Certifying the spin gap of the cation of cytosine in the Hubbard model

The neutral parent is C₄H₅N₃O, with the SMILES NC1=NC(=O)NC=C1. Its eight heavy atoms, numbered in that order, have one π orbital each, and the eight bonds are 1–2–3–4–5, 6–7–8, 2–8 and 4–6. The Hamiltonian is H = −t Σ hᵢⱼ + Σ εᵢnᵢ + U Σ nᵢ↑nᵢ↓, where hᵢⱼ = Σσ (c†ᵢσ cⱼσ + h.c.) hops along a bond. Here t = 1 and U = 4, so energies are in units of t. The site energy εᵢ is −3.5 on nitrogens 1 and 6, −0.5 on nitrogen 3, −1 on oxygen 5, and 0 elsewhere.

For nine π electrons in this finite lattice model, E(S) is the lowest energy with total spin S. Which spin lies lowest, and by how much?

Bounds are rounded outwards (lower ones down, upper ones up). Gaps and percentages come from the rounded numbers.

The Hückel levels are −4.0636, −3.8041, −1.8434, −1.4079, −0.8067, 0.5313, 1.0842 and 1.8102, so nine free electrons leave an open shell, with one in the orbital at −0.8067. Atom by atom, the frontier orbital is (0.02, −0.05, −0.52, −0.11, 0.55, −0.12, 0.42, 0.46) at −0.8067.

S | multiplets | free electrons | E(S) ≤ (numerical eigenvector)
1/2 | 2,352 | −23.04 | −13.202
3/2 | 1,344 | −21.11 | −12.129
5/2 | 216 | −18.18 | −10.947
7/2 | 8 | −12.56 | −8.563

The trial states suggest Δ = E(3/2) − E(1/2) ≈ 1.073, but a positive lower bound on Δ needs a lower bound on E(3/2) above −13.202. We minimize ⟨H⟩ over moments for which ⟨A†B⟩ is a positive semidefinite matrix, and verify the dual solution in interval arithmetic. The sector enters as ⟨A†Z⟩ = 0 for Z = Σnᵢ − 9 and the total Sᶻ − S and S⁺, which annihilate a multiplet's top state. Rung 0 draws A and B from 1, cᵢσ, nᵢ, nᵢ↑nᵢ↓, cᵢ↑cᵢ↓ and the spins Sᵢ, and each later rung adds a family, all together with adjoints, spin-rotated images and i ↔ j.

rung | added | moments | seconds | E(1/2) ≥ | E(3/2) ≥ | Δ ≥ | Δ ≤
0 | – | 388 and 388 | 0.4 | −17.344 | −15.757 | −2.555 | 5.215
1 | nᵢ↓cᵢ↑ on the 8 atoms | 556 and 556 | 0.8 | −13.792 | −12.923 | 0.279 | 1.663
2 | Sᶻᵢcⱼ↑ + S⁻ᵢcⱼ↓ on the 8 bonds | 1174 and 1174 | 3.9 | −13.430 | −12.448 | 0.754 | 1.301
3 | Sᶻᵢcₖ↑ + S⁻ᵢcₖ↓ on the 10 pairs i, k two bonds apart | 2543 and 2543 | 25 | −13.349 | −12.392 | 0.810 | 1.220
4 | nᵢcⱼ↑ on the 8 bonds | 3827 and 3827 | 70 | −13.312 | −12.331 | 0.871 | 1.183
5 | c†ᵢσ cⱼσ′ and cᵢσ cⱼσ′ on the 8 bonds | 4461 and 4461 | 101 | −13.311 | −12.323 | 0.879 | 1.182

Rung 1 is the first to prove Δ > 0, and the last bracket is 28% as wide as the expected gap. For the other spins, rung 1 without the condition on S⁺ gives E(S) ≥ −11.287 for all S ≥ 5/2. So the ground state is a doublet, and these bounds put every other spin at least 0.879 higher. Here the sectors are small enough for verified Cholesky factorizations of H − E. With the numerical eigenvectors they give −13.2030 ≤ E(1/2) ≤ −13.2029 and −12.1298 ≤ E(3/2) ≤ −12.1297, so 1.0731 ≤ Δ ≤ 1.0733. The differences of each rung's two lower bounds, 0.869, 0.982, 0.957, 0.981 and 0.988 from rung 1 on, are only estimates. At rung 2, a rotation-invariant mixture with only ⟨S²⟩ ≥ 15/4 has 590 moments and gives E(3/2) ≥ −13.495, a loss of 1.047. Keeping Sᶻ = 3/2 but dropping the condition on S⁺ gives −12.452, a loss of 0.004.

Some uncertified moments at rung 5, beside the trial states', are:

moment | S = 1/2, optimum | S = 1/2, trial | S = 3/2, optimum | S = 3/2, trial
⟨Sᶻ₁⟩ | 0.008 | 0.005 | 0.108 | 0.150
⟨Sᶻ₂⟩ | −0.013 | −0.026 | 0.127 | 0.112
⟨Sᶻ₃⟩ | 0.131 | 0.146 | 0.264 | 0.290
⟨Sᶻ₄⟩ | −0.067 | −0.081 | 0.039 | −0.103
⟨Sᶻ₅⟩ | 0.355 | 0.383 | 0.381 | 0.313
⟨Sᶻ₆⟩ | 0.028 | 0.028 | 0.081 | 0.065
⟨Sᶻ₇⟩ | 0.013 | 0.001 | 0.251 | 0.346
⟨Sᶻ₈⟩ | 0.046 | 0.044 | 0.249 | 0.327
⟨h₁₂⟩ | 0.851 | 0.875 | 0.898 | 1.078
⟨h₂₃⟩ | 0.989 | 0.968 | 0.694 | 0.560
⟨h₂₈⟩ | 0.985 | 0.981 | 0.802 | 0.785
⟨h₃₄⟩ | 1.022 | 1.057 | 0.865 | 0.983
⟨h₄₅⟩ | 0.879 | 0.852 | 0.733 | 1.028
⟨h₄₆⟩ | 0.868 | 0.843 | 0.819 | 0.649
⟨h₆₇⟩ | 0.972 | 0.956 | 0.757 | 0.636
⟨h₇₈⟩ | 1.176 | 1.205 | 0.691 | 0.494
electrons per orbital at −1.8434 | 1.753 | 1.769 | 1.506 | 1.677
electrons per orbital at −1.4079 | 1.704 | 1.696 | 1.321 | 1.143
electrons per orbital at −0.8067 | 1.171 | 1.177 | 1.076 | 1.038
electrons per orbital at 0.5313 | 0.206 | 0.183 | 0.734 | 0.878
electrons per orbital at 1.0842 | 0.205 | 0.199 | 0.441 | 0.323